When does a Dirac level dive? Critical couplings of a Coulomb field with a cubic cap

In the continuum in three dimensions (ħ = c = 1, unit mass), the radial Dirac equations are G′ + κG/r = (1 + E − V)F and F′ − κF/r = (1 − E + V)G. Here V = −ζf, with f = (4 − r³/0.000064)/0.12 for r < 0.04 and 1/r beyond. For κ = −1, 1 and −2, bound the ζ at which the lowest level reaches the lower continuum, E = −1. Errors are relative to that ζ.

Bounds are rounded outwards (lower ones down, upper ones up). Errors come from the printed numbers.

At E = −1, eliminating F leaves the form ∫[(G′ + κG/r)²/(ζf) + (2 − ζf)G²] dr, which is positive until the level dives. Completing the square with any y(r) gives ζ ≥ inf L, where L = (2 + y′ − 2κy/r)/((1 + y²)f). Setting the form to zero for a trial G, with averages in G², gives ζ ≤ (1 + √(1 + PK))/P, with P = ⟨f⟩ and K = ⟨(G′/G + κ/r)²/f⟩. From a simple start, and with coefficients from convex optimization, each step adds the term that does best and can be rounded and proved in interval arithmetic, with near ties going to the shorter formula. A few of the others, picked by rank, are compared with it, using unrounded and uncertified optima. The tables give L at a few radii, the lower bound's error, and the time to round and prove it. Errors are measured from the middle of a validated node count's interval.

Take κ = −1.
1. With y = 1, L = (2 + 2/r)/(2f) ≥ 1.03, tightest at r ≈ 0.040.
2. Adding r/(0.05 + r) removes 77% of the error. That gain would be 94% as large with ln(1 + 100r) and 45% with 1/(0.5 + r). The constant drops out. With y = 1.53r/(0.05 + r), y′ + 2y/r = 30.6(3 + 40r)/(1 + 20r)² and L ≥ 1.238, tightest at r ≈ 0.038 and 0.20.
A node count gives 1.3004 < ζ < 1.3005.
step | L(0.01) | L(0.04) | L(0.097) | L(0.26) | L(0.9) | error | time
1 | 3.04 | 1.04 | 1.10 | 1.26 | 1.90 | 21% | 10 ms
2 | 2.100 | 1.243 | 1.266 | 1.244 | 1.540 | 4.8% | 0.1 s
G = r e^(−12r) has P ≈ 11.1702 and K = ⟨12²/f⟩ ≈ 18.0585, so ζ ≤ 1.365 (5.0%). G = r² e^(−14r^(1/3)) has P ≈ 9.35345 and K = ⟨(1/r − 14/(3r^(2/3)))²/f⟩ ≈ 13.4999, so ζ ≤ 1.314 (1.0%).

Take κ = 1.
1. With y = −1, L = (2 + 2/r)/(2f) ≥ 1.03, tightest at r ≈ 0.040.
2. Adding 1/r removes 72% of the error. That gain would be 99% as large with r/(0.000025 + r²). With y = −0.3 − 0.046/r, y′ − 2y/r = 0.6/r + 0.138/r² and L ≥ 1.31, tightest at r ≈ 0.036 and 0.19.
3. Adding r e^(−50r) removes 53% of the error. That gain would be 84% as large with r/(0.01 + r²). With y = −0.17 − 0.0656/r + 69r e^(−50r), y′ − 2y/r = 0.34/r + 0.1968/r² − 69(1 + 50r)e^(−50r) and L ≥ 1.369, tightest at r ≈ 0.0013, 0.038, 0.073 and 0.24.
A node count gives 1.4208 < ζ < 1.4209.
step | L(0.01) | L(0.034) | L(0.077) | L(0.2) | L(0.7) | error | time
1 | 3.04 | 1.08 | 1.08 | 1.20 | 1.70 | 28% | 8 ms
2 | 1.74 | 1.32 | 1.41 | 1.32 | 1.94 | 7.8% | 40 ms
3 | 1.432 | 1.385 | 1.370 | 1.377 | 1.890 | 3.6% | 0.1 s
G = r² e^(−18r) has P ≈ 8.92912 and K = ⟨(3/r − 18)²/f⟩ ≈ 18.8263, so ζ ≤ 1.57 (10%). G = r³ e^(−18r^(1/3)) has P ≈ 6.73652 and K = ⟨(4/r − 6/r^(2/3))²/f⟩ ≈ 11.1453, so ζ ≤ 1.444 (1.6%).

Take κ = −2.
1. With y = 1, L = (2 + 4/r)/(2f) ≥ 2.03, tightest at r ≈ 0.040.
2. Adding r/(0.0001 + r²) removes 73% of the error. That gain would be 95% as large with r/√(0.0025 + r²). With y = 1.16 − 0.019r/(0.0001 + r²), y′ + 4y/r = 4.64/r − 950(1 + 6000r²)/(1 + 10000r²)² and L ≥ 2.196, tightest at r ≈ 0.11.
3. Adding r/√(0.25 + r²) removes 51% of the error. That gain would be 98% as large with e^(−2r). With y = 1.1 − 0.0185r/(0.0001 + r²) + 0.6r/√(0.25 + r²), y′ + 4y/r = 4.4/r − 925(1 + 6000r²)/(1 + 10000r²)² + 1.2(5 + 16r²)/(1 + 4r²)^(3/2) and L ≥ 2.228, tightest at r ≈ 0.039 and 0.20.
A node count gives 2.2582 < ζ < 2.2583.
step | L(0.02) | L(0.047) | L(0.098) | L(0.22) | L(0.6) | error | time
1 | 3.13 | 2.05 | 2.10 | 2.22 | 2.60 | 10% | 10 ms
2 | 2.798 | 2.216 | 2.197 | 2.239 | 2.527 | 2.8% | 70 ms
3 | 2.758 | 2.247 | 2.237 | 2.230 | 2.257 | 1.3% | 0.1 s
G = r² e^(−25r) has P ≈ 12.2292 and K = ⟨25²/f⟩ ≈ 62.6154, so ζ ≤ 2.347 (3.9%). G = r³ e^(−20r^(1/3)) has P ≈ 9.09244 and K = ⟨(1/r − 20/(3r^(2/3)))²/f⟩ ≈ 42.3594, so ζ ≤ 2.272 (0.61%).

The local and trial bounds alone prove that κ = −1 dives before κ = 1, and prove that κ = 1 dives before κ = −2. With ζ = Z/137, they put the critical charge for κ = −1 between 169.6 and 180.1.